Raising a lower bound with T1 and T2 operators, a few at a time: 6 electrons in 5 orbitals of [H₃C···H···SH]⁻ with H1 1.48 Å from C and 1.44 Å from S

The reacting complex [H₃C···H···SH]⁻, with H1 1.48 Å from C and 1.44 Å from S, in a straight line. Bond lengths in Å: C–H4 1.08. We keep 6 electrons in 5 localized RHF/cc-pVDZ orbitals, and freeze the other 22. Filled in the mean field: 1 = σ(C–H4), 2 = σ(H1–S), 3 = σ(H1–C). Empty: 4 = σ*(C–H1–S), 5 = σ*(C–H4).

Let a_p and b_p remove an up and a down electron from orbital p, and E_pq = a_p†a_q + b_p†b_q. Then H = Σ h_pq E_pq + ½ Σ (pq|rs) (E_pq E_rs − δ_qr E_ps) is defined by these rounded integrals, with h_pq = h_qp and (pq|rs) = (qp|rs) = (rs|pq). Any others are set to zero. That can drop small repulsion integrals, apart from their mean field, which we add to h. With that and the rounding, this H is only a model of the active space. Energies are in millihartree.
h11 = −2288, h22 = −1991, h33 = −2197, h44 = −1516, h55 = −1465, h12 = 14, h13 = −149, h14 = −55, h15 = −197, h23 = −209, h24 = 245, h25 = 2, h34 = −62, h35 = −53, h45 = −23
(11|11) = 676, (11|22) = 204, (11|33) = 405, (11|44) = 308, (11|55) = 622, (22|22) = 589, (22|33) = 320, (22|44) = 472, (22|55) = 208, (33|33) = 576, (33|44) = 476, (33|55) = 428, (44|44) = 562, (44|55) = 323, (55|55) = 625
(13|13) = 22, (14|14) = 9, (15|15) = 148, (23|23) = 18, (24|24) = 90, (34|34) = 105, (35|35) = 25, (45|45) = 11
(11|12) = 2, (11|13) = 17, (11|14) = 6, (11|15) = −9, (11|23) = −7, (11|24) = −50, (11|25) = −4, (11|34) = 89, (11|35) = 29, (11|45) = 5, (22|12) = −8, (22|13) = 9, (22|14) = 10, (22|15) = 22, (22|23) = 32, (22|24) = 9, (22|25) = 5, (22|34) = −93, (22|45) = 5, (33|12) = −6, (33|13) = 28, (33|14) = 17, (33|15) = 90, (33|23) = 22, (33|24) = −94, (33|34) = 54, (33|35) = 6, (33|45) = 2, (44|12) = −8, (44|13) = 17, (44|14) = 15, (44|15) = 61, (44|23) = 49, (44|24) = −92, (44|25) = 2, (44|34) = −61, (44|35) = 2, (44|45) = 3, (55|13) = 12, (55|14) = 4, (55|15) = 5, (55|23) = −8, (55|24) = −53, (55|25) = −3, (55|34) = 99, (55|35) = 19
(12|13) = −3, (12|14) = −2, (12|15) = −2, (12|34) = 2, (12|35) = −2, (12|45) = −2, (13|14) = 13, (13|15) = 10, (13|24) = −4, (13|25) = −2, (13|34) = 5, (13|35) = 18, (13|45) = 12, (14|15) = 4, (14|23) = 2, (14|24) = −4, (14|25) = −2, (14|35) = 11, (14|45) = 9, (15|23) = −3, (15|24) = −14, (15|25) = 2, (15|34) = 35, (15|35) = −6, (15|45) = −3, (23|24) = −30, (23|34) = −31, (24|25) = 2, (24|34) = 15, (25|35) = −3, (25|45) = −2, (34|35) = 2, (34|45) = −3, (35|45) = 15

E₀ is the lowest energy of this finite-basis H for 6 electrons with total spin 0. ⟨H⟩ is linear in the moments γ_pq = ⟨E_pq⟩ and Γ(pq|rs) = ⟨E_pq E_rs⟩ − δ_qr γ_ps, the spin-free one- and two-electron reduced density matrices (RDMs). As H is real, we can take the state to be real, with γ_pq = γ_qp and Γ(pq|rs) = Γ(rs|pq) = Γ(qp|sr). Minimizing ⟨H⟩ over all values of the moments that meet a chosen set of necessary conditions is a semidefinite program, and gives a lower bound (the variational 2-RDM method, or bootstrap).

Our operators are the excitations E_pq, the triplet excitations M_pq = √6 b_p†a_q, the singlet pairs S_pq = b_q a_p + b_p a_q, the triplet pairs T_pq = √6 a_q a_p, the hole pairs S† and T†, and c_p = √2 a_p and c†. The square roots only clear fractions. Averaging a state over all directions of its spin leaves γ and Γ unchanged, so we always do so, for trial states too. Then γ and Γ determine the averages of our operators' products, through ⟨a_p†a_q⟩ = γ_pq/2, ⟨a_p†b_r†b_s a_q⟩ = [2Γ(pq|rs) + Γ(ps|rq)]/6 and ⟨a_p†a_r†a_s a_q⟩ = [Γ(pq|rs) − Γ(ps|rq)]/6, and the same with a and b exchanged.

The N-representability conditions that we impose are:
- Sum rules, two for the number of electrons and one for the total spin: Σ γ_pp = 6, Σ_r Γ(pq|rr) = 5γ_pq and Σ_r Γ(pr|rq) = −γ_pq.
- The square O†O has ⟨O†O⟩ ≥ 0 for every real combination O of the operators in a chosen basis, so that their moment matrix ⟨A†B⟩ is positive semidefinite. It has a block for each type of operator, and the constant 1 counts as type E. Complete blocks give the P (S, T), Q (S†, T†) and G (E, M) conditions.

For a cubic operator O, the three-body terms cancel in the anticommutator {O†, O} = O†O + OO†, which we take as its square. So ⟨{O†, O}⟩ ≥ 0 is one more condition on the same moments (Erdahl). Cubic operators in the basis get blocks of their own, with entries ⟨{A†, B}⟩. The blocks Ec and Ma hold the products E_pq c_r (spin 1/2) and M_pq a_r (spin 3/2), and if complete they give the T2 condition. Sc and Ta hold S_pq c_r (spin 1/2) and T_pq a_r (spin 3/2), and give T1. Not all are independent, as S_pq c_r + S_qr c_p + S_rp c_q = 0.

This H is small enough to diagonalize, so we do that first. To make a trial state, we take the main kets of the exact lowest state, and optimize and round their amplitudes. This trial state, which we don't normalize, gives an upper bound. In its kets, pq creates the singlet pair a_p†b_q† + a_q†b_p†, and pp creates a_p†b_p†.
ψ = 1000|11 22 33⟩ − 86|22 33 55⟩ − 72|11 22 44⟩ − 49|11 33 44⟩ − 21|15 22 34⟩ − 15|11 22 55⟩ − 11|11 22 34⟩ − 10|14 22 35⟩ − 9|13 22 55⟩ + 7|22 44 55⟩ + 6|15 24 33⟩ + 4|33 44 55⟩ − 3|11 23 55⟩ − 3|12 33 44⟩ − 3|13 22 44⟩ − 3|15 22 44⟩ − 3|22 33 44⟩ − 2|11 22 35⟩ + 2|11 23 44⟩ − 2|12 33 45⟩ + 2|15 22 33⟩ + 2|15 33 44⟩ − 2|22 33 45⟩ + 2|22 34 55⟩ − |11 33 45⟩ + |12 33 55⟩
Its energy is U ≈ −7502.920, and its correlation energy, counted from its first ket, is 28. The orbitals hold 1.98, 1.99, 1.99, 0.02 and 0.02 electrons. By the gap we mean U minus the lower bound, and by a gain or loss a rise or fall of the lower bound. We also use E₀ to judge our progress and decide when to stop.

We start with every linear and quadratic operator in the basis. The bound is then −7503.953.

At each step we look for single operators or small groups that would rule out the current minimizer, and shortlist them, mainly by cheap estimates that use ψ. We try each candidate by solving again, and keep the one that raises the bound most per operator. Those that we show or work through are picked afterwards: the winner, and a sample that favours large gains and violations. Choices are made before rounding, and ties or very near ties are broken arbitrarily. Gains, losses and computed bounds follow from the rounded gaps, so a very small gain or loss shows as zero. Moments, matrix entries, weights and other diagnostics are each rounded from unrounded values, so they can disagree in the last digits, or show as zero when small. Numbers are computed in floating point unless they are called proved. Proved bounds are rounded outwards, and the windows between them come from the printed numbers, as do percentages. By the minimizer we mean the optimal moments, taken near their analytic centre if they aren't unique.

In tables, O combines the new operators, and perhaps some already in the basis, so that its square has a negative average at the minimizer.

Steps 1 to 3, showing only what we keep:
step | gap | add | O | ⟨{O†, O}⟩ | in ψ | gain
1 | 1.033 | M13a5, M31a5, M33a4 | M33a4 − 0.4 M31a5 − 0.2 M13a5 | −0.0040 | 0.00073 | 0.374
2 | 0.659 | M51a3 | M31a5 − 0.5 M33a4 − 0.03 M51a3 | −0.0012 | 0.0012 | 0.049
3 | 0.610 | M12a5 | M31a5 − 0.3 M33a4 − 0.1 M12a5 − 0.02 M51a3 | −0.00019 | 0.00069 | 0.032

The dual solution is a certificate: it writes ⟨H⟩ as the bound plus nonnegative terms, such as weighted squares. A term's slack is its value in ψ, so the slacks add up to the gap and show where the bound, or ψ, falls short. In a tight certificate, an operator's square can therefore have a large weight only if the operator nearly annihilates ψ. A certificate's split into squares isn't unique, so squares that we quote in different places can come from different splits. If a square averages to −v at the minimizer, forcing it up to zero should raise the bound by about kv²/2, where k is its stiffness. A new operator often gains more than that, since it allows other squares too. One extra solve gives the stiffness of every square: 1/k = gᵀ(∇²Φ)⁻¹g, where g is the gradient of that average with respect to the independent moments, and Φ = −μ Σ log det is the interior-point solver's barrier, summed over the blocks and scalar inequalities, at the central path's point with μ = gap/200.

Step 4. The gap is 0.578. We try 46 candidates, and show 9.
Slack in each block or other part of the certificate, leaving out any that rounds to zero: E 0.22, M 0.10, S 0.06, S† 0.06, T† 0.04, Ma 0.10.
(a) The minimizer has Γ(13|45) = −0.0119 (−0.0095 in ψ; coefficient 24 in ⟨H⟩, counting every term with this moment) and Γ(12|45) = 0.0051 (0.0026 in ψ; coefficient −4 in ⟨H⟩). For A = M33a4, B = M23a4, C = M32a4 and D = M13a5,
⟨{A†, A}⟩ = 3γ33 − 3Γ(33|33) − Γ(33|44) − 2Γ(34|43) = 0.0028
⟨{A†, B}⟩ = 3γ23 − 3Γ(23|33) − 2Γ(23|44) − Γ(24|43) = 0.00070, ⟨{B†, B}⟩ = 3γ22 − 2Γ(22|33) − 2Γ(22|44) − Γ(23|32) − Γ(24|42) + Γ(33|44) − Γ(34|43) = 0.0164
⟨{A†, C}⟩ = −3Γ(23|33) + Γ(23|44) − Γ(24|43) = 0.0002, ⟨{B†, C}⟩ = −3Γ(23|23) = −0.0217, ⟨{C†, C}⟩ = 3γ33 − 2Γ(22|33) + Γ(22|44) − Γ(23|32) − Γ(24|42) − 2Γ(33|44) − Γ(34|43) = 0.0322
⟨{A†, D}⟩ = −2Γ(13|45) − Γ(15|43) = 0.0135, ⟨{B†, D}⟩ = −2Γ(12|45) − Γ(15|42) = −0.0058, ⟨{C†, D}⟩ = 0, ⟨{D†, D}⟩ = 3γ11 − 2Γ(11|33) − 2Γ(11|55) − Γ(13|31) − Γ(15|51) + Γ(33|55) − Γ(35|53) = 0.071
So O = A − 0.7B − 0.5C − 0.2D has ⟨{O†, O}⟩ = −0.0017, against 0.0021 in ψ.
Adding M23a4 and M32a4 would give the enlarged matrix the lowest eigenvalue −0.0019, whose eigenvector's square has stiffness 50000, which suggests a gain of 0.090. They gain 0.091, and separately they gain 0.025 and 0.002.
(b) The minimizer has Γ(23|55) = 0.0020 (0.0007 in ψ; coefficient −16 in ⟨H⟩) and γ55 = 0.0180 (0.0170 in ψ). For A = S35c1 and B = S25c1,
⟨{A†, A}⟩ = 4 − 2γ11 − 2γ33 − 2γ55 + Γ(11|33) + Γ(11|55) + 2Γ(33|55) + 2Γ(35|53) = −0.0002
⟨{A†, B}⟩ = −2γ23 + Γ(11|23) + 2Γ(23|55) + 2Γ(25|53) = 0.0016, ⟨{B†, B}⟩ = 4 − 2γ11 − 2γ22 − 2γ55 + Γ(11|22) + Γ(11|55) + 2Γ(22|55) + 2Γ(25|52) = 0.0018
So O = A − 0.6B has ⟨{O†, O}⟩ = −0.0015, against 0.00062 in ψ.
Adding S25c1 and S35c1 would give eigenvalue −0.0010 and stiffness 25000, so we expect 0.013. They gain 0.011, and separately they gain 0.000 and 0.000.
(c) The minimizer has Γ(44|55) = 0.006 (0.002 in ψ) and Γ(55|55) = 0.0163 (0.0155 in ψ). For A = M54a5 and B = M31a5,
⟨{A†, A}⟩ = 3γ55 − Γ(44|55) − 2Γ(45|54) − 3Γ(55|55) = 0.0005
⟨{A†, B}⟩ = −Γ(13|54) − 2Γ(14|53) = 0.0025, ⟨{B†, B}⟩ = 3γ33 − 2Γ(11|33) + Γ(11|55) − Γ(13|31) − Γ(15|51) − 2Γ(33|55) − Γ(35|53) = 0.0020
So O = A − 0.7B has ⟨{O†, O}⟩ = −0.0020, against 0.00094 in ψ.
Adding M54a5 would give eigenvalue −0.0020 and stiffness 13000, so we expect 0.026. It gains 0.026.
Gains from other candidates: M11a4 → 0.018; M11a4, M23a4 and M32a4 → 0.100; M22a4 → 0.036; M31a4 → 0.005; M41a5 → 0.010; S35c1 → 0.000.
We keep M23a4 and M32a4. Since M32a4 puts an electron into the nearly full σ(H1–C), and its adjoint puts an electron into the nearly full σ(H1–S), both nearly annihilate ψ, and its square averages to only 0.032 there. The new certificate has M32a4 in the square of M31a5 − 0.77 M33a4 + 0.38 M23a4 + 0.26 M32a4 − 0.09 M12a5 + …, with weight 68, and its cross terms with M32a4 supply 6.4 of the coefficient 24 of Γ(13|45) in ⟨H⟩.

Step 5. The gap is 0.487. We try 50 candidates, and show 7.
Terms with most slack, taking at most one from each block: the square of E15 − 0.71 E34 − 0.43 E55 + 0.63 + … with weight 216 has 0.10; the square of M33a4 − 0.9 M31a5 − 0.22 M23a4 − 0.21 M13a5 + … with weight 106 has 0.08.
Gains from some candidates: M11a4 → 0.009; M22a3 → 0.005; M22a4 → 0.012; M43a4 → 0.002; M51a5 → 0.017; M54a5 → 0.013; S33c2 and S44c2 → 0.006.
A larger group can help where its members can't. So when progress is slow, we may also add many of a block's operators at once, and repeatedly drop those that the certificate needs least. Of the groups along the way that are small enough for one step (never over 14) and keep over 15% of the gain that the pruning starts with, we take the one that gains most per operator. Blocks that are hardly violated or lack fewer than four operators are left out. A dash means that the operators added gain too little to be worth pruning, or that pruning left no such group. In block Ec the pruning starts from only 64 of the missing operators.
block | lowest eigenvalue if complete | missing operators | gain from all | group left by pruning | its gain | per operator
Ec | −0.0051 | 125 | 0.461 | – | – | –
Ma | −0.0063 | 43 | 0.408 | M11a4, M21a4, M21a5, M31a4, M41a3, M41a5, M42a3, M43a4, M51a2, M53a5 | 0.199 | 0.020
Sc | −0.0065 | 50 | 0.358 | S11c3, S11c4, S13c5, S22c3, S33c5, S34c1, S35c1, S44c1, S44c3, S44c5, S55c1, S55c3 | 0.094 | 0.0078
We keep M11a4, M21a4, M21a5, M31a4, M41a3, M41a5, M42a3, M43a4, M51a2 and M53a5.

Step 6. The gap is 0.288. We try 39 candidates, and show 9.
Terms with most slack: the square of E15 − 0.19 E34 − 0.17 E11 − 0.17 E55 + … with weight 297 has 0.06; the square of M33a4 − 0.84 M31a5 − 0.65 M32a4 + 0.42 M41a5 + … with weight 65 has 0.037; the square of S44 − 0.29 S55 − 0.14 S34 + 0.07 S33 + … with weight 44 has 0.020.
(a) The minimizer has γ14 = −0.0022 (−0.0001 in ψ; coefficient −110 in ⟨H⟩). For A = S14c5, B = S11c5 and C = S35c1,
⟨{A†, A}⟩ = 4 − 2γ11 − 2γ44 − 2γ55 + 2Γ(11|44) + Γ(11|55) + 2Γ(14|41) + Γ(44|55) = 0.00025
⟨{A†, B}⟩ = −4γ14 + 4Γ(11|14) + 2Γ(14|55) = 0.00111, ⟨{B†, B}⟩ = 8 − 8γ11 − 4γ55 + 4Γ(11|11) + 4Γ(11|55) = 0.0026
⟨{A†, C}⟩ = γ34 − Γ(11|34) − Γ(13|41) − Γ(34|55) − Γ(35|54) = 0.00024, ⟨{B†, C}⟩ = 2γ13 − 2Γ(11|13) − 2Γ(13|55) − 2Γ(15|53) = −0.0005, ⟨{C†, C}⟩ = 4 − 2γ11 − 2γ33 − 2γ55 + Γ(11|33) + Γ(11|55) + 2Γ(33|55) + 2Γ(35|53) = 0.0006
So O = A − 0.5B − 0.5C has ⟨{O†, O}⟩ = −0.00055, against 0.00049 in ψ.
Adding S11c5, S14c5 and S35c1 would give eigenvalue −0.00037 and stiffness 19000, so we expect 0.001. They gain 0.002, though none of them helps alone.
(b) The minimizer has Γ(44|55) = 0.0042 (0.0018 in ψ). For A = M44a5, B = M41a5, C = M53a5 and D = M31a4,
⟨{A†, A}⟩ = 3γ44 − 3Γ(44|44) − Γ(44|55) − 2Γ(45|54) = 0.0018
⟨{A†, B}⟩ = −3Γ(14|44) + Γ(14|55) − Γ(15|54) = 0.00132, ⟨{B†, B}⟩ = 3γ44 − 2Γ(11|44) + Γ(11|55) − Γ(14|41) − Γ(15|51) − 2Γ(44|55) − Γ(45|54) = 0.0015
⟨{A†, C}⟩ = −2Γ(34|45) − Γ(35|44) = −0.0009, ⟨{B†, C}⟩ = −2Γ(13|54) − Γ(14|53) = 0.0022, ⟨{C†, C}⟩ = 3γ55 − Γ(33|55) − 2Γ(35|53) − 3Γ(55|55) = 0.0069
⟨{A†, D}⟩ = Γ(13|45) + 2Γ(15|43) = 0.0093, ⟨{B†, D}⟩ = −3Γ(34|54) = −0.0017, ⟨{C†, D}⟩ = 0, ⟨{D†, D}⟩ = 3γ33 − 2Γ(11|33) + Γ(11|44) − Γ(13|31) − Γ(14|41) − 2Γ(33|44) − Γ(34|43) = 0.07
So O = A − 0.9B + 0.4C − 0.1D has ⟨{O†, O}⟩ = −0.0020, against 0.0023 in ψ.
Adding M44a5 would give eigenvalue −0.0017 and stiffness 12000, so we expect 0.017. It gains 0.033.
Gains from other candidates: M11a5 → 0.018; M14a5 → 0.010; M21a2 → 0.001; M22a3 → 0.005; M33a5, M43a5 and M44a5 → 0.059; M34a5 → 0.007; M41a4 → 0.004.
We keep M44a5, which takes two electrons from σ*(C–H1–S) and σ*(C–H4) and puts one into σ*(C–H1–S).

Step 7. The gap is 0.255. We try 38 candidates, and show 8.
Slack by part: E 0.100, M 0.016, S 0.031, S† 0.019, T† 0.024, Ma 0.065.
(a) The minimizer has Γ(44|55) = 0.0032 (0.0018 in ψ). For A = M44a5, B = M21a4, C = M31a4 and D = M43a5,
⟨{A†, A}⟩ = 3γ44 − 3Γ(44|44) − Γ(44|55) − 2Γ(45|54) = 0.00207
⟨{A†, B}⟩ = Γ(12|45) + 2Γ(15|42) = −0.0054, ⟨{B†, B}⟩ = 3γ22 − 2Γ(11|22) + Γ(11|44) − Γ(12|21) − Γ(14|41) − 2Γ(22|44) − Γ(24|42) = 0.061
⟨{A†, C}⟩ = Γ(13|45) + 2Γ(15|43) = 0.0094, ⟨{B†, C}⟩ = 3γ23 − 2Γ(11|23) − Γ(12|31) − 2Γ(23|44) − Γ(24|43) = 0.002, ⟨{C†, C}⟩ = 3γ33 − 2Γ(11|33) + Γ(11|44) − Γ(13|31) − Γ(14|41) − 2Γ(33|44) − Γ(34|43) = 0.074
⟨{A†, D}⟩ = −3Γ(34|44) + Γ(34|55) − Γ(35|54) = −0.0081, ⟨{B†, D}⟩ = 0, ⟨{C†, D}⟩ = 0, ⟨{D†, D}⟩ = 3γ44 − 2Γ(33|44) + Γ(33|55) − Γ(34|43) − Γ(35|53) − 2Γ(44|55) − Γ(45|54) = 0.074
So O = A + 0.1B − 0.1C + 0.1D has ⟨{O†, O}⟩ = −0.00046, against 0.00051 in ψ.
Adding M43a5 would give eigenvalue −0.00085 and stiffness 52000, so we expect 0.019. It gains 0.023.
(b) The minimizer has γ35 = 0.000 (−0.004 in ψ; coefficient −106 in ⟨H⟩). For A = S35c1, B = S55c1 and C = S11c5,
⟨{A†, A}⟩ = 4 − 2γ11 − 2γ33 − 2γ55 + Γ(11|33) + Γ(11|55) + 2Γ(33|55) + 2Γ(35|53) = 0.0004
⟨{A†, B}⟩ = −4γ35 + 2Γ(11|35) + 4Γ(35|55) = −0.0015, ⟨{B†, B}⟩ = 8 − 4γ11 − 8γ55 + 4Γ(11|55) + 4Γ(55|55) = 0.0025
⟨{A†, C}⟩ = 2γ13 − 2Γ(11|13) − 2Γ(13|55) − 2Γ(15|53) = −0.0007, ⟨{B†, C}⟩ = 4γ15 − 4Γ(11|15) − 4Γ(15|55) = −0.0007, ⟨{C†, C}⟩ = 8 − 8γ11 − 4γ55 + 4Γ(11|11) + 4Γ(11|55) = 0.0023
So O = A + 0.6B + 0.4C has ⟨{O†, O}⟩ = −0.0010, against 0.0018 in ψ.
Adding S11c5, S35c1 and S55c1 would give eigenvalue −0.00064 and stiffness 7400, so we expect 0.002. They gain 0.002, though none of them helps alone.
Gains from other candidates: M23a5 → 0.016; M31a3 → 0.021; M33a5 → 0.003; M34a5 → 0.015; M41a4 → 0.005; S35c1 and S55c1 → 0.001.
We keep M43a5, which takes two electrons from σ(H1–C) and σ*(C–H4) and puts one into σ*(C–H1–S). Since M43a5 takes an electron from the nearly empty σ*(C–H4), and its adjoint puts an electron into the nearly full σ(H1–C), both nearly annihilate ψ, and its square averages to only 0.075 there.

Step 8. The gap is 0.232. We try 36 candidates, and show 10.
(a) For A = M22a4, B = M33a4 and C = M11a4,
⟨{A†, A}⟩ = 3γ22 − 3Γ(22|22) − Γ(22|44) − 2Γ(24|42) = 0.000310
⟨{A†, B}⟩ = −Γ(22|33) − 2Γ(23|32) = −0.000238, ⟨{B†, B}⟩ = 3γ33 − 3Γ(33|33) − Γ(33|44) − 2Γ(34|43) = 0.00212
⟨{A†, C}⟩ = −Γ(11|22) − 2Γ(12|21) = −0.00044, ⟨{B†, C}⟩ = −Γ(11|33) − 2Γ(13|31) = −0.00337, ⟨{C†, C}⟩ = 3γ11 − 3Γ(11|11) − Γ(11|44) − 2Γ(14|41) = 0.00722
So O = A + 0.7B + 0.4C has ⟨{O†, O}⟩ = −0.000068, against 0.00014 in ψ.
Adding M22a4 would give eigenvalue −0.00018 and stiffness 330000, so we expect 0.005. It gains 0.009.
(b) The minimizer has Γ(44|55) = 0.0029 (0.0018 in ψ). For A = M44a5, B = M31a4, C = M21a4 and D = M34a5,
⟨{A†, A}⟩ = 3γ44 − 3Γ(44|44) − Γ(44|55) − 2Γ(45|54) = 0.00245
⟨{A†, B}⟩ = Γ(13|45) + 2Γ(15|43) = 0.00958, ⟨{B†, B}⟩ = 3γ33 − 2Γ(11|33) + Γ(11|44) − Γ(13|31) − Γ(14|41) − 2Γ(33|44) − Γ(34|43) = 0.0746
⟨{A†, C}⟩ = Γ(12|45) + 2Γ(15|42) = −0.00521, ⟨{B†, C}⟩ = 3γ23 − 2Γ(11|23) − Γ(12|31) − 2Γ(23|44) − Γ(24|43) = 0.0021, ⟨{C†, C}⟩ = 3γ22 − 2Γ(11|22) + Γ(11|44) − Γ(12|21) − Γ(14|41) − 2Γ(22|44) − Γ(24|42) = 0.061
⟨{A†, D}⟩ = 3γ34 − 3Γ(34|44) − 2Γ(34|55) − Γ(35|54) = −0.0721, ⟨{B†, D}⟩ = Γ(13|35) + Γ(14|45) + 2Γ(15|33) − Γ(15|44) = 0.013, ⟨{C†, D}⟩ = Γ(12|35) + 2Γ(15|32) = 0.000, ⟨{D†, D}⟩ = 3γ33 − 2Γ(33|44) − 2Γ(33|55) − Γ(34|43) − Γ(35|53) + Γ(44|55) − Γ(45|54) = 5.90
So O = A − 0.13B + 0.09C + 0.01D has ⟨{O†, O}⟩ = −0.00016, against 0.00011 in ψ.
Adding M34a5 would give eigenvalue −0.00061 and stiffness 100000, so we expect 0.019. It gains 0.019.
Gains from other candidates: M14a5 → 0.011; M21a3 → 0.001; M23a5 → 0.017; M31a3 → 0.007; M33a5 → 0.003; M51a4 → 0.009; M51a5 → 0.004; M52a4 → 0.002.
We keep M34a5, which takes two electrons from σ*(C–H1–S) and σ*(C–H4) and puts one into σ(H1–C).

Step 9. The gap is 0.213. We try 35 candidates, and show 10.
add | lowest eigenvector of the enlarged matrix | eigenvalue −v | eigenvector's square in ψ | k | kv²/2 | gain
M11a2 | 0.8 M41a5 − 0.4 M53a5 − 0.2 M31a5 + 0.09 M11a2 + … | −0.000039 | 0.00033 | 840000 | 0.001 | 0.002
M14a5 | 0.8 M41a5 − 0.4 M53a5 − 0.3 M11a4 + 0.01 M14a5 + … | −0.00035 | 0.00016 | 230000 | 0.014 | 0.020
M22a4 | 0.7 M11a4 + 0.6 M22a4 + 0.2 M33a4 − 0.2 M31a5 + … | −0.00011 | 0.000043 | 420000 | 0.003 | 0.005
M24a5 | 0.9 M41a5 − 0.4 M53a5 − 0.2 M43a4 + 0.003 M24a5 + … | −0.000054 | 0.00036 | 360000 | 0.001 | 0.002
M31a3 | 0.8 M31a3 + 0.5 M31a5 + 0.3 M21a5 + 0.2 M11a4 + … | −0.00089 | 0.00016 | 9100 | 0.004 | 0.008
M33a5 | 0.8 M33a5 − 0.3 M44a5 + 0.3 M41a5 − 0.2 M21a5 + … | −0.00059 | 0.00015 | 40000 | 0.007 | 0.022
M33a5, M53a4 | 0.7 M33a5 − 0.5 M44a5 + 0.2 M31a4 − 0.2 M53a4 + … | −0.0011 | 0.00060 | 24000 | 0.015 | 0.038
M41a4 | 0.7 M44a5 + 0.5 M41a4 + 0.3 M41a5 + 0.2 M23a4 + … | −0.00026 | 0.00029 | 32000 | 0.001 | 0.003
M51a4 | 0.8 M31a5 + 0.4 M33a4 − 0.4 M53a5 − 0.1 M51a4 + … | −0.00038 | 0.00038 | 72000 | 0.005 | 0.010
M51a5 | 0.7 M51a5 − 0.6 M31a5 − 0.3 M44a5 − 0.2 M21a5 + … | −0.00087 | 0.000082 | 13000 | 0.005 | 0.007
We keep M33a5, which takes two electrons from σ(H1–C) and σ*(C–H4) and puts one into σ(H1–C). The new certificate has M33a5 in the square of M44a5 − 0.7 M33a5 + 0.37 M33a4 − 0.27 M31a4 + …, with weight 55.

Step 10. The gap is 0.191. We try 34 candidates.
Terms with most slack: the square of E15 + 0.28 E34 − 0.23 E24 + 0.13 E33 + … with weight 335 has 0.056; the square of M31a5 − 0.63 M33a4 − 0.44 M41a5 − 0.31 M32a4 + … with weight 101 has 0.022; the square of S44 + 0.15 S55 − 0.09 S45 + 0.07 S33 + … with weight 58 has 0.019.
As a check, we then solve for each operator not yet in block Ma, with these gains: M11a2 → 0.002; M11a3 → 0.007; M11a5 → 0.004; M12a3 → 0.001; M12a4 → 0.002; M13a4 → 0.003; M14a5 → 0.013; M21a2 → 0.002; M21a3 → 0.000; M22a3 → 0.007; M22a4 → 0.008; M22a5 → 0.004; M23a5 → 0.015; M24a5 → 0.001; M31a2 → 0.000; M31a3 → 0.009; M32a3 → 0.003; M32a5 → 0.012; M41a2 → 0.006; M41a4 → 0.001; M42a4 → 0.004; M42a5 → 0.002; M51a4 → 0.011; M51a5 → 0.013; M52a3 → 0.003; M52a4 → 0.001; M52a5 → 0.003; M53a4 → 0.016; M54a5 → 0.008.
The best of these is also the best of our candidates. We keep M53a4, which takes two electrons from σ(H1–C) and σ*(C–H1–S) and puts one into σ*(C–H4).

Step 11. The gap is 0.175. We try 33 candidates, and show 8.
add | eigenvector | −v | in ψ | k | kv²/2 | gain
M23a5 | 0.5 M31a5 + 0.5 M32a4 − 0.4 M41a5 − 0.09 M23a5 + … | −0.00020 | 0.00012 | 460000 | 0.009 | 0.013
M14a5 | 0.7 M41a5 − 0.4 M11a4 − 0.4 M53a5 + 0.009 M14a5 + … | −0.00026 | 0.00014 | 280000 | 0.009 | 0.013
M31a3 | 0.7 M31a3 + 0.6 M31a5 + 0.3 M33a5 + 0.1 M21a5 + … | −0.00062 | 0.00010 | 21000 | 0.004 | 0.005
M41a2 | 0.6 M32a4 − 0.5 M44a5 − 0.3 M11a4 − 0.006 M41a2 + … | −0.00012 | 0.000067 | 860000 | 0.006 | 0.006
M41a4 | 0.8 M44a5 − 0.3 M11a4 + 0.3 M31a5 + 0.2 M41a4 + … | −0.000061 | 0.00010 | 140000 | <0.001 | 0.000
M51a5 | 0.7 M51a5 − 0.6 M31a5 − 0.2 M44a5 − 0.2 M33a5 + … | −0.00066 | 0.000066 | 26000 | 0.006 | 0.008
M52a5 | 0.6 M41a5 + 0.5 M33a5 − 0.4 M31a5 + 0.1 M52a5 + … | −0.000067 | 0.00024 | 360000 | 0.001 | 0.002
M54a5 | 0.9 M54a5 + 0.4 M33a4 − 0.2 M31a5 + 0.1 M21a5 + … | −0.00024 | 0.000071 | 88000 | 0.003 | 0.006
We keep M23a5, which takes two electrons from σ(H1–C) and σ*(C–H4) and puts one into σ(H1–S).

Step 12. The gap is 0.162. We try 33 candidates, and show 10.
add | eigenvector | −v | in ψ | k | kv²/2 | gain
M11a2 | 0.6 M41a5 + 0.5 M11a4 − 0.4 M53a5 + 0.09 M11a2 + … | −0.000041 | 0.00022 | 1000000 | 0.001 | 0.002
M14a5 | 0.7 M41a5 − 0.4 M11a4 − 0.4 M53a5 + 0.008 M14a5 + … | −0.00024 | 0.00012 | 290000 | 0.008 | 0.011
M21a2 | 0.6 M41a5 − 0.3 M44a5 + 0.3 M11a4 − 0.3 M21a2 + … | −0.000037 | 0.00023 | 380000 | <0.001 | 0.001
M22a5 | 0.7 M33a5 + 0.6 M22a5 + 0.2 M11a4 − 0.2 M44a5 + … | −0.000058 | 0.000052 | 970000 | 0.002 | 0.003
M31a3 | 0.7 M31a3 + 0.7 M31a5 + 0.3 M33a5 − 0.1 M43a5 + … | −0.00066 | 0.000078 | 25000 | 0.005 | 0.006
M32a5 | 0.7 M32a4 − 0.4 M33a5 − 0.4 M11a4 + 0.2 M32a5 + … | −0.000045 | 0.000087 | 490000 | <0.001 | 0.001
M51a4 | 0.7 M31a5 + 0.6 M33a4 − 0.2 M53a5 − 0.05 M51a4 + … | −0.000077 | 0.00010 | 520000 | 0.002 | 0.003
M51a5 | 0.7 M31a5 − 0.7 M51a5 + 0.3 M44a5 + 0.2 M33a5 + … | −0.00066 | 0.000056 | 32000 | 0.007 | 0.009
M52a5 | 0.7 M41a5 + 0.3 M33a5 − 0.3 M53a5 + 0.1 M52a5 + … | −0.000044 | 0.00028 | 440000 | <0.001 | 0.001
S33c2, S34c2, S44c2 | S44c2 − 0.2 S34c2 + 0.07 S33c2 | −0.00021 | 0.00040 | 150000 | 0.003 | 0.004
We keep M14a5, which takes two electrons from σ*(C–H1–S) and σ*(C–H4) and puts one into σ(C–H4).

Steps 13 to 22, showing only what we keep:
step | gap | add | O | ⟨{O†, O}⟩ | in ψ | gain
13 | 0.151 | M51a5 | M31a5 − 0.9 M51a5 + 0.1 M43a5 − 0.02 M51a3 | −0.00041 | 0.00038 | 0.008
14 | 0.143 | M11a5 | M11a5 + 0.8 M51a5 − 0.14 M31a4 − 0.1 M43a5 + 0.01 M51a3 | −0.00032 | 0.00028 | 0.011
15 | 0.132 | M51a4 | (no short one found with round coefficients and a sizeable violation) | – | – | 0.008
16 | 0.124 | M42a5 | (no short one found with round coefficients and a sizeable violation) | – | – | 0.007
17 | 0.117 | M11a2 | (no short one found with round coefficients and a sizeable violation) | – | – | 0.007
18 | 0.110 | M41a2 | (no short one found with round coefficients and a sizeable violation) | – | – | 0.005
19 | 0.105 | M32a3 | (no short one found with round coefficients and a sizeable violation) | – | – | 0.006
20 | 0.099 | M52a3 | (no short one found with round coefficients and a sizeable violation) | – | – | 0.004
21 | 0.095 | M41a4 | (no short one found with round coefficients and a sizeable violation) | – | – | 0.002
22 | 0.093 | M13a4 | (no short one found with round coefficients and a sizeable violation) | – | – | 0.002

With 34 operators added, the bound is −7503.011 and the gap is 0.091. We stop here, because little is left to gain in this way.

To judge what completing one block would gain, we can add up kv²/2 over the negative eigenvectors that it would have at the last minimizer:
block | lowest eigenvalue | Σ kv²/2 | gain
Ec | −0.00049 | 0.054 | 0.065
Ma | −0.00023 | 0.004 | 0.012
Sc | −0.00043 | 0.038 | 0.017
Ta | 0 | 0 | 0.000
Completing every cubic block would leave a gap of 0.025.

To see which of the first 18 choices still matter, we take each out of the final basis in turn:
operators | gain when added | loss if removed now
M13a5, M31a5, M33a4 | 0.374 | 0.092
M51a3 | 0.049 | 0.026
M12a5 | 0.032 | 0.010
M23a4, M32a4 | 0.091 | 0.022
M11a4, M21a4, M21a5, M31a4, M41a3, M41a5, M42a3, M43a4, M51a2, M53a5 | 0.199 | 0.224
M44a5 | 0.033 | 0.006
M43a5 | 0.023 | 0.013
M34a5 | 0.019 | 0.022
M33a5 | 0.022 | 0.005
M53a4 | 0.016 | 0.002
M23a5 | 0.013 | 0.006
M14a5 | 0.011 | 0.017
M51a5 | 0.008 | 0.018
M11a5 | 0.011 | 0.013
M51a4 | 0.008 | 0.006
M42a5 | 0.007 | 0.003
M11a2 | 0.007 | 0.010
M41a2 | 0.005 | 0.004

The sum-of-squares certificate for the conditions that we chose, rounded to rational numbers and verified in exact arithmetic, proves E₀ ≥ −7503.011. These are some of its main squares:
weight | operator | slack
237 | S11† + 0.18 S33† − 0.09 S23† + 0.09 S55† + … | 0.002
121 | M32a4 + 0.62 M41a5 + 0.33 M11a5 − 0.32 M53a5 + … | 0.007
118 | M33a5 + 0.24 M31a4 + 0.22 M44a5 + 0.21 M13a4 + … | 0.002
96 | M44a5 + 0.26 M13a4 + 0.21 M41a4 − 0.2 M33a4 + … | 0.003
94 | M31a5 + 0.6 M11a4 + 0.23 M23a4 + 0.22 M13a5 + … | 0.005
60 | M33a4 + 0.9 M11a4 − 0.39 M23a4 − 0.3 M21a5 + … | 0.005
To see why S11† and S55† go together, note that S11†|22 33 55⟩ = S55†|11 22 33⟩. These kets have amplitudes −86 and 1000 in ψ, so they cancel in S11† + 0.086 S55†. Its square averages to 0.00008 in ψ, against 0.029 for S11† alone.

With the trial state, we have proved −7503.011 ≤ E₀ ≤ −7502.920, a window of 0.091, or 0.33% of ψ's correlation energy. Our earlier diagonalization gave E₀ ≈ −7502.944, so the lower bound is off by 0.067 and the upper by 0.024.